A donor with mass ratio 0.25 in a magnetic field of 1: a lower bound from the local energy, built term by term

An electron moves at distance r from a charge 1 fixed at the origin, and at distance ρ from the z axis. Its mass is 0.25 along z and 1 across, so throughout, the z terms of ∇² and of products of gradients are divided by 0.25. A magnetic field of strength 1 is parallel to z. In the symmetric gauge, and with spin left out, it adds 1²/8 times the squared distance from the axis. E is the lowest level with angular momentum 0 about the z axis. In the crystal's effective atomic units
  H = −∇²/2 + V, with V = ρ²/8 − 1/r.
A large variational calculation gives E ≈ −0.058893 (computed), and the continuum starts at 0.5. The task is to prove a lower bound without a basis set.

The configurations are 0 ≤ ρ ≤ r. The lowest state is unique and has no nodes, so it is a function of r and ρ. With Δ = ∇²,
  |∇r|² = 4 − 3ρ²/r², |∇ρ|² = 1, ∇r·∇ρ = ρ/r, Δr = 2/r + 3ρ²/r³, Δρ = 1/ρ.

The local energy of φ = exp(−S) is
  W = Hφ/φ = V + ΔS/2 − |∇S|²/2.
For any state ψ of this form, integration by parts gives ⟨ψ|H − W|ψ⟩ = ∫|∇ψ − ψ∇φ/φ|²/2 ≥ 0, so E ≥ inf W (Barta's inequality). Here S must be finite inside the region. It may have cusps, but no kink across a surface, which would add a delta function to W. W is concave in the coefficients of S, so optimizing them is a convex problem with one constraint for each configuration, and only a few constraints are active. Adding a multiple of f to S changes W at the rate Δf/2 − ∇S·∇f. It can raise the best bound by at most its coefficient times the sum of these rates, weighted by the active constraints' Lagrange multipliers. Limits are for ε → 0⁺. Where W diverges, the constraint is that its leading coefficient is not negative, and the rates are those of that coefficient. The rates use the printed coefficients. Multipliers and optimized values are only computed. The multipliers add up to 1, apart from those where W diverges, and negligible ones are left out. “Proved” means that W ≥ the bound, with its denominators cleared, was verified rigorously for all configurations by Bernstein subdivision. Proved bounds are rounded down, and the gaps and their percentages come from the bounds and E as printed.

Start with S = αr, for which
  W = (α − 1)/r + 3αρ²/(2r³) − 2α² + 3α²ρ²/(2r²) + ρ²/8.
With α = 1, E ≥ −2 is proved, which leaves a gap of 1.9 to the computed E.
At the optimum, the active constraints are:
  (1) r = 2, ρ = 0 (along the axis): W = −2α² + α/2 − 1/2, multiplier 1
  (2) r = ε, ρ = 0 (at the origin, along the axis): εW → α − 1, multiplier 3.5
Constraint (1) lies on ρ = 0, where
  W = (α − 1)/r − 2α².

Each new term comes from a scan of simple ones, with constants sized from the variational wave function. Every candidate in turn is added, with all the coefficients roughly optimized, and one is picked by how much of the gap it closes, with a penalty for a long Δf. The other candidates shown are sampled afterwards, favouring those that gain, but leaving out any that beat it or nearly tie. Pairs of the candidates shown are tried too, though some may be skipped. A pair is kept only if it looks clearly better than those tried that include the term picked and have no tiny coefficient. The search also tries dropping a term that it added earlier, or changing any constant in it. These tries are reported only when they are adopted.

Round 1. About 60 candidates are tried for a term βf, including these:
  f = ρ, Δf = 1/ρ. It makes εW → β/2 at r = 2 + ε, ρ = ε, so β ≥ 0.
  f = ρ⁴/(2 + r)², Δf = 16ρ²/(2 + r)² − 20ρ⁴/(r(2 + r)³) − 6ρ⁶/(r³(2 + r)³) − 18ρ⁶/(r²(2 + r)⁴) + 24ρ⁴/(2 + r)⁴.
  f = ρ⁴/(5 + r)³, Δf = 16ρ²/(5 + r)³ − 30ρ⁴/(r(5 + r)⁴) − 9ρ⁶/(r³(5 + r)⁴) − 36ρ⁶/(r²(5 + r)⁵) + 48ρ⁴/(5 + r)⁵.
  f = rρ²/(0.5 + r), Δf = 4r/(0.5 + r) + 6ρ²/(r(0.5 + r)) + 3ρ⁴/(r³(0.5 + r)) + 3ρ⁴/(r²(0.5 + r)²) − 14ρ²/(0.5 + r)² + 8rρ²/(0.5 + r)³ − 6ρ⁴/(r(0.5 + r)³).
  f = ρ²/(5 + ρ²), Δf = −20(ρ² − 5)/(5 + ρ²)³.
  f = ρ⁴/(2 + r)³, Δf = 16ρ²/(2 + r)³ − 30ρ⁴/(r(2 + r)⁴) − 9ρ⁶/(r³(2 + r)⁴) − 36ρ⁶/(r²(2 + r)⁵) + 48ρ⁴/(2 + r)⁵.
With all the coefficients optimized again:
  f | rates at (1), (2) | weighted sum | best β | bound
  ρ | +∞, +∞ | +∞ | 0.61 | −0.40
  ρ⁴/(2 + r)² | 0, 0 | 0 | no gain (meaning under about 1% of what is left to gain)
  ρ⁴/(5 + r)³ | 0, 0 | 0 | no gain
  rρ²/(0.5 + r) | 1.6, 0 | 1.6 | 0.23 | −1.85
  ρ²/(5 + ρ²) | 0.4, 0 | 0.4 | 1.2 | −1.74
  ρ⁴/(2 + r)³ | 0, 0 | 0 | no gain
Keep ρ, so that S = αr + βρ.
With β = 0.6 and α = 0.4, E ≥ −0.4 is proved, which leaves a gap of 0.34.
At the optimum, the active constraint is:
  (1) r = 1.02, ρ = 0.6 (at 36° to the axis): multiplier 1

Round 2. About 60 candidates are tried for a term γf, including these:
  f = r², Δf = 12. It makes ε²W → −8γ² at r = 1/ε + 2, ρ = 2, so γ = 0.
  f = ρ³/r, Δf = 9ρ/r − 9ρ⁵/r⁵.
  f = ρ²/(5 + ρ²).
  f = ρ²/r, Δf = 4/r + 2ρ²/r³ − 9ρ⁴/r⁵.
  f = ln(2 + r), Δf = 2/(r(2 + r)) + 3ρ²/(r³(2 + r)) − 4/(2 + r)² + 3ρ²/(r²(2 + r)²).
  f = ρ³/(0.5 + r), Δf = 9ρ/(0.5 + r) − 8ρ³/(r(0.5 + r)²) − 3ρ⁵/(r³(0.5 + r)²) − 6ρ⁵/(r²(0.5 + r)³) + 8ρ³/(0.5 + r)³.
With all the coefficients optimized again:
  f | rate at (1) | best γ | bound
  ρ³/r | 1.8 | 0.11 | −0.24
  ρ²/(5 + ρ²) | 0.13 | 0.52 | −0.35
  ρ²/r | 1.3 | 0.12 | −0.28
  ln(2 + r) | −0.18 | −0.38 | −0.35
  ρ³/(0.5 + r) | 1.1 | 0.14 | −0.26
Keep ρ³/r, so that S = αr + βρ + γρ³/r.
With γ = 0.1, β = 0.46 and α = 0.41, E ≥ −0.241 is proved, which leaves a gap of 0.18.
At the optimum, the active constraints are:
  (1) r = 0.97, ρ = 0.45 (at 28° to the axis): multiplier 0.67
  (2) r = 1.5, ρ = 1.5 (perpendicular to the axis): multiplier 0.33
Constraint (2) lies on r = ρ, where
  W = (5α + β − 2)/(2ρ) + ρ²/8 − (α + β + 2γρ)²/2.

Round 3. About 60 candidates are tried for a term δf, including these:
  f = r²ρ²/(20 + r²), Δf = 4r²/(20 + r²) + 20ρ²/(20 + r²) − 52r²ρ²/(20 + r²)² + 24ρ⁴/(20 + r²)² + 32r⁴ρ²/(20 + r²)³ − 24r²ρ⁴/(20 + r²)³.
  f = ρ⁴/(0.5 + r)³, Δf = 16ρ²/(0.5 + r)³ − 30ρ⁴/(r(0.5 + r)⁴) − 9ρ⁶/(r³(0.5 + r)⁴) − 36ρ⁶/(r²(0.5 + r)⁵) + 48ρ⁴/(0.5 + r)⁵.
  f = ρ⁴/r³, Δf = 16ρ²/r³ + 18ρ⁴/r⁵ − 45ρ⁶/r⁷.
  f = ρ⁴/r², Δf = 16ρ²/r² + 4ρ⁴/r⁴ − 24ρ⁶/r⁶.
  f = ρ³/(5 + r), Δf = 9ρ/(5 + r) − 8ρ³/(r(5 + r)²) − 3ρ⁵/(r³(5 + r)²) − 6ρ⁵/(r²(5 + r)³) + 8ρ³/(5 + r)³.
With all the coefficients optimized again:
  f | rates at (1), (2) | weighted sum | best δ | bound
  r²ρ²/(20 + r²) | 0.12, 0.40 | 0.21 | 0.10 | −0.218
  ρ⁴/(0.5 + r)³ | 0.45, −1.8 | −0.29 | −0.19 | −0.202
  ρ⁴/r³ | 1.9, −4.8 | −0.31 | no gain
  ρ⁴/r² | 1.6, −5.5 | −0.74 | −0.078 | −0.192
  ρ³/(5 + r) | 0.26, −0.36 | 0.055 | no gain
Keep ρ⁴/r², so that S = αr + βρ + γρ³/r + δρ⁴/r².
With δ = −0.08, γ = 0.22, β = 0.4 and α = 0.44, E ≥ −0.194 is proved, which leaves a gap of 0.14.
At the optimum, the active constraints are:
  (1) r = 1.12, ρ = 0.53 (at 28° to the axis): multiplier 0.63
  (2) r = 1.84, ρ = 1.69 (at 67° to the axis): multiplier 0.37
  (3) r = 1.9ε, ρ = ε (at the origin, at 32° to the axis): εW → 5110α/6859 + β/2 − 10/19, multiplier 0.47

Round 4. About 60 candidates are tried for a term ηf, including these:
  f = rρ²/(2 + r²), Δf = 4r/(2 + r²) + 6ρ²/(r(2 + r²)) + 3ρ⁴/(r³(2 + r²)) − 36rρ²/(2 + r²)² + 12ρ⁴/(r(2 + r²)²) + 32r³ρ²/(2 + r²)³ − 24rρ⁴/(2 + r²)³.
  f = ρ³/(0.5 + r).
  f = ρ⁴/(r³(5 + r)), Δf = 16ρ²/(r³(5 + r)) + 18ρ⁴/(r⁵(5 + r)) − 45ρ⁶/(r⁷(5 + r)) + 14ρ⁴/(r⁴(5 + r)²) − 21ρ⁶/(r⁶(5 + r)²) + 8ρ⁴/(r³(5 + r)³) − 6ρ⁶/(r⁵(5 + r)³).
  f = ρ⁴/(2 + r²), Δf = 16ρ²/(2 + r²) − 28ρ⁴/(2 + r²)² + 32r²ρ⁴/(2 + r²)³ − 24ρ⁶/(2 + r²)³.
  f = ρ³/r², Δf = 9ρ/r² + 8ρ³/r⁴ − 24ρ⁵/r⁶.
  f = ρ²/(5 + r), Δf = 4/(5 + r) − 6ρ²/(r(5 + r)²) − 3ρ⁴/(r³(5 + r)²) − 6ρ⁴/(r²(5 + r)³) + 8ρ²/(5 + r)³.
  f = ρ⁴/r³.
With all the coefficients optimized again:
  f | rates at (1), (2), (3) | weighted sum | best η | bound
  rρ²/(2 + r²) | 0.30, −1.0, 0 | −0.18 | −0.18 | −0.162
  ρ³/(0.5 + r) | 1.1, −2.2, 0 | −0.12 | −0.089 | −0.187
  ρ⁴/(r³(5 + r)) | 0.29, −0.16, 0.26 | 0.25 | 0.22 | −0.156
  ρ⁴/(2 + r²) | 0.52, −1.8, 0 | −0.34 | −0.045 | −0.186
  ρ³/r² | 1.9, −1.4, 1.3 | 1.3 | 0.060 | −0.150
  ρ²/(5 + r) | 0.195, −0.382, 0 | −0.018 | −0.91 | −0.187
  ρ⁴/r³ | 1.7, −1.2, 1.3 | 1.2 | 0.044 | −0.156
Keep ρ³/r², so that S = αr + βρ + γρ³/r + δρ⁴/r² + ηρ³/r².
With η = 0.06, δ = −0.13, γ = 0.25, β = 0.29 and α = 0.43, E ≥ −0.153 is proved, which leaves a gap of 0.094.
At the optimum, the active constraints are:
  (1) r = 1.38, ρ = 1.24 (at 64° to the axis): multiplier 0.56
  (2) r = 1.17, ρ = 0.41 (at 21° to the axis): multiplier 0.35
  (3) r = 1/ε + 0.8, ρ = 0.8 (far away, along the axis): W → −2α² − β²/2 + 5β/8 + 2/25, multiplier 0.09
  (4) r = 1.7ε, ρ = 0.7ε (at the origin, at 24° to the axis): the coefficient of 1/ε in W, multiplier 0.09
  (5) r = ε, ρ = ε (at the origin, perpendicular to the axis): εW → 5α/2 + β/2 − 7η/2 − 1, multiplier 0.031
Constraint (3) lies on r = 1/ε + ρ, where
  W → β/(2ρ) − 2α² − β²/2 + ρ²/8.

Round 5. About 55 candidates are tried for a term ζf, including these:
  f = rρ²/(20 + r²), Δf = 4r/(20 + r²) + 6ρ²/(r(20 + r²)) + 3ρ⁴/(r³(20 + r²)) − 36rρ²/(20 + r²)² + 12ρ⁴/(r(20 + r²)²) + 32r³ρ²/(20 + r²)³ − 24rρ⁴/(20 + r²)³.
  f = ln(0.3 + ρ), Δf = 1/(ρ(0.3 + ρ)) − 1/(0.3 + ρ)².
  f = ln(1 + ρ), Δf = 1/(ρ(1 + ρ)) − 1/(1 + ρ)².
  f = r²ρ²/(20 + r²).
With all the coefficients optimized again:
  f | rates at (1), (2), (3), (4), (5) | weighted sum | best ζ | bound
  rρ²/(20 + r²) | 0.052, 0.088, 0, 0, 0 | 0.060 | 0.35 | −0.138
  ln(0.3 + ρ) | −0.63, −0.034, −0.11, 2.4, 1.7 | −0.11 | no gain
  ln(1 + ρ) | −0.39, 0.23, 0.032, 0.71, 0.5 | −0.056 | −0.053 | −0.149
  r²ρ²/(20 + r²) | 0.34, 0.14, 1.5, 0, 0 | 0.37 | 0.088 | −0.130
Keep r²ρ²/(20 + r²), so that S = αr + βρ + γρ³/r + δρ⁴/r² + ηρ³/r² + ζr²ρ²/(20 + r²).
With ζ = 0.09, η = 0.06, δ = −0.12, γ = 0.238, β = 0.306 and α = 0.424, E ≥ −0.132 is proved, which leaves a gap of 0.073.

In all, S = 0.424r + 0.306ρ + 0.238ρ³/r − 0.12ρ⁴/r² + 0.06ρ³/r² + 0.09r²ρ²/(20 + r²)
gives E ≥ −0.132. The gap is 3.8% of the first one, and 13% of the binding energy. Optimized, all the terms give −0.130, and leaving out one that was added earlier would give:
  without ρ: −2.00
  without ρ³/r: −0.256
  without ρ⁴/r²: −0.210
  without ρ³/r²: −0.189